The anatomy of a DQG certificate for quartet CuC, (11e, 8o)

The bond length is set to 1.78 Å. H is the Coulomb Hamiltonian of 11 electrons in the 8 natural orbitals of a ⁴A₂ CASSCF/cc-pVTZ solution, with 12 inner orbitals (7 a₁, 1 a₂, 2 b₁, 2 b₂) kept full. This finite model is defined by its integrals in double precision, and its lower bounds say nothing about the continuum.

Orbitals (C2v labels; main atomic weights):
1 (b₁), 2 (b₂): Cu 3dπ
3 (a₁): σ on C; C 2s 84%, Cu 4s 9%
4 (a₁): Cu 3dσ
5 (b₁), 6 (b₂): C 2pπ
7 (a₁): σ; C 2p 75%, Cu 4s 12%
8 (a₁): σ*; Cu 4s 52%, C 2p 14%, non-valence 25%

The determinant Φ with occupations |22221110⟩ and unpaired spins up lies at −1676.6797 hartree. E is H's lowest quartet eigenvalue, in millihartree (mEh) from there, and −E will be called the correlation energy. Which spin and symmetry blocks of the D, Q and G conditions carry the lower bound, and which squares hold its slack?

Energy bounds are rounded outwards (lower ones down, upper ones up). The gaps and percentages that follow come from the printed numbers, except the channels' shares in Φ and Ψ, which are rounded to add up to 100%.

⟨H⟩ is linear in the one- and two-electron density matrices (the moments), so its minimum under conditions that every state obeys is a lower bound, here certified in interval arithmetic. The minimizing moments are called the optimum. With annihilators a, occupations n = a†a and their total N, ⟨B†B⟩ ≥ 0 for any linear combination B of monomials aa (D), a†a† (Q) or a†a (G). For aaa (T1) or a†aa (T2), the three-electron terms cancel in ⟨B†B + BB†⟩ ≥ 0. T2′ is ⟨B†B + CC†⟩ ≥ 0, where C is of type a†aa and B adds single annihilators to it. The moments are averaged over the quartet (Φ's and Ψ's below, too), and obey the sum rules ⟨S²⟩ = 15/4 and ⟨X(N − 11)⟩ = 0 for X = 1 or a†a. So the 11 electrons form 16 singlet and 39 triplet pairs, and the 5 holes 5/2 and 15/2. The singlet operators are P(p,q) = (a_p↑a_q↓ + a_q↑a_p↓)/√2, P(p,p) = a_p↑a_p↓ and C(p,q) = (a†_p↑a_q↑ + a†_p↓a_q↓)/√2, and the triplets are represented by R(p,q) = a_p↑a_q↑ and M(p,q) = a†_p↑a_q↓. Each condition thus splits into a singlet and a triplet channel, which are matrices with a row for each operator.

Full CI (144 ⁴A₂ functions) gives a state Ψ with the leading weights |22221110⟩ 0.975, |22201112⟩ 0.011, |22211111⟩ 0.0035, |12212111⟩ 0.0022, |21211211⟩ 0.0022, |22021112⟩ 0.00084 and occupations 1.996, 1.996, 1.994, 1.969, 1.004, 1.004, 1.001, 0.036. Ψ proves E ≤ −29.930 and is numerically exact, so a lower bound's gap to that is its own slack. DQG gives E ≥ −37.59 in 0.09 s, a gap of 7.66 mEh, or 26% of the correlation energy.

The multipliers found write H − L = Σ w B†B, with L the bound and w ≥ 0 in mEh, up to the sum rules and the spin average. So in Φ the squares add up to −L = 37.59 mEh. These are the largest, with the leading terms of each normalized B (all such details are uncertified).
block | terms of B that annihilate Φ | its other terms | w | ⟨B†B⟩ in Φ | product
G singlet A₁ | 0.54 C(4,8) − 0.23 C(1,5) + 0.23 C(2,6) + … | 0.32 C(5,5) + 0.32 C(6,6) + 0.28 C(7,7) − 0.22 C(1,1) − 0.22 C(2,2) + … | 1302 | 0.011 | 14.3
Q singlet A₁ | 0.63 P†(4,4) + 0.41 P†(3,3) − 0.34 P†(3,8) + … | 0.09 P†(8,8) + 0.04 P†(7,8) | 466 | 0.0088 | 4.10
G triplet A₁ | 0.88 M(3,8) + 0.27 M(4,8) − 0.20 M(3,3) + … | −0.06 M(7,7) − 0.05 M(8,3) + 0.05 M(8,7) − 0.03 M(7,3) − 0.03 M(8,4) + … | 490 | 0.0063 | 3.09
G singlet A₁ | 0.56 C(3,8) − 0.48 C(7,8) − 0.41 C(3,4) + … | −0.08 C(7,4) − 0.08 C(3,3) − 0.07 C(8,7) − 0.06 C(4,4) + 0.05 C(7,7) + … | 306 | 0.0093 | 2.85
That is 65% of the sum.

In Ψ they add up to the gap, and the bound would be exact if every B annihilated Ψ. These are the largest there.
block | terms of B that annihilate Φ | its other terms | w | ⟨B†B⟩ in Ψ | product
G singlet A₁ | 0.54 C(4,8) − 0.23 C(1,5) + 0.23 C(2,6) + … | 0.32 C(5,5) + 0.32 C(6,6) + 0.28 C(7,7) − 0.22 C(1,1) − 0.22 C(2,2) + … | 1302 | 0.00091 | 1.18
G singlet A₁ | 0.56 C(3,8) − 0.48 C(7,8) − 0.41 C(3,4) + … | −0.08 C(7,4) − 0.08 C(3,3) − 0.07 C(8,7) − 0.06 C(4,4) + 0.05 C(7,7) + … | 306 | 0.0027 | 0.826
G triplet A₁ | 0.88 M(3,8) + 0.27 M(4,8) − 0.20 M(3,3) + … | −0.06 M(7,7) − 0.05 M(8,3) + 0.05 M(8,7) − 0.03 M(7,3) − 0.03 M(8,4) + … | 490 | 0.0016 | 0.784
G triplet A₁ | 0.65 M(8,8) − 0.55 M(4,8) + 0.30 M(3,8) + … | 0.06 M(8,4) − 0.03 M(7,3) + 0.02 M(7,7) − 0.02 M(8,3) + 0.02 M(8,7) + … | 384 | 0.0020 | 0.768
That is 46% of the sum.

Each channel's share of those two sums, over all its squares before rounding, and the bound without it:
channel | rows | in Φ | in Ψ | E ≥ without it | factor on the gap
D singlet | 36 | 3% | 2% | −38.81 | ×1.16
D triplet | 28 | < 1% | < 1% | −37.59 | ×1.00
Q singlet | 36 | 24% | 21% | −92.7 | ×8.19
Q triplet | 28 | 4% | 7% | −42.45 | ×1.63
G singlet | 64 | 53% | 45% | −415 | ×50.3
G triplet | 64 | 16% | 25% | −42.01 | ×1.58

Without the G singlet, the optimum violates G, for example on orbitals 5 [C 2pπ] and 8 [σ*]. For B = a†₅↑a₈↑, B†B = (1−n₅↑)n₈↑ = n₈↑ − n₅↑n₈↑ has the mean 0.008 in Ψ, but −0.118 in that optimum.

Without the Q singlet, the optimum violates Q, for example on orbital 7 [σ]. For B = a†₇↑a†₇↓, B†B = (1−n₇↑)(1−n₇↓) = 1 − n₇↑ − n₇↓ + n₇↑n₇↓ has the mean 0.001 in Ψ, but −0.077 in that optimum.

Without the Q triplet, the optimum violates Q, for example on orbitals 1 [Cu 3dπ] and 4 [Cu 3dσ]. For B = a†₁↑a†₄↑, B†B = (1−n₁↑)(1−n₄↑) = 1 − n₁↑ − n₄↑ + n₁↑n₄↑ has the mean 0.001 in Ψ, but −0.003 in that optimum.

Without the G triplet, the optimum violates G, for example on orbital 8 [σ*]. For B = a†₈↑a₈↓, B†B = (1−n₈↑)n₈↓ = n₈↓ − n₈↑n₈↓ has the mean 0.006 in Ψ, but −0.012 in that optimum.

Without the D singlet, the optimum violates D, for example on orbitals 7 [σ] and 8 [σ*]. Take B₁ = a₈↓a₈↑ and B₂ = a₇↓a₇↑.
rounded mean of | Ψ | optimum
B₁†B₁ = n₈↑n₈↓ | 0.013 | 0.021
B₂†B₂ = n₇↑n₇↓ | 0.002 | 0.014
B₁†B₂ = a†₈↑a†₈↓a₇↓a₇↑ | 0.000 | −0.042
In the last column the cross term's size exceeds the Cauchy–Schwarz limit √(0.021×0.014) = 0.017. For B = B₁ + B₂, ⟨B†B⟩ = 0.021 + 0.014 − 2×0.042 = −0.049, against 0.015 in Ψ.

Dropping a single symmetry block of G gives these lower bounds, and factors on the gap.
symmetry | rows | singlet | triplet
A₁ | 24 | −399 (×48.2) | −42.01 (×1.58)
A₂ | 8 | −37.91 (×1.04) | −37.59 (×1.00)
B₁ | 16 | −38.63 (×1.14) | −37.60 (×1.00)
B₂ | 16 | −38.63 (×1.14) | −37.60 (×1.00)

Adding three-index channels to DQG, one at a time:
added | rows | E ≥ | gap closed | seconds
T1 doublet | 168 | −35.48 | 28% | 0.2
T1 quartet | 56 | −37.49 | 1.3% | 0.1
T2′ doublet | 520 | −30.315 | 95% | 1.2
T2′ quartet | 224 | −35.07 | 33% | 0.3
all four | 968 | −30.313 | 95% | 1.6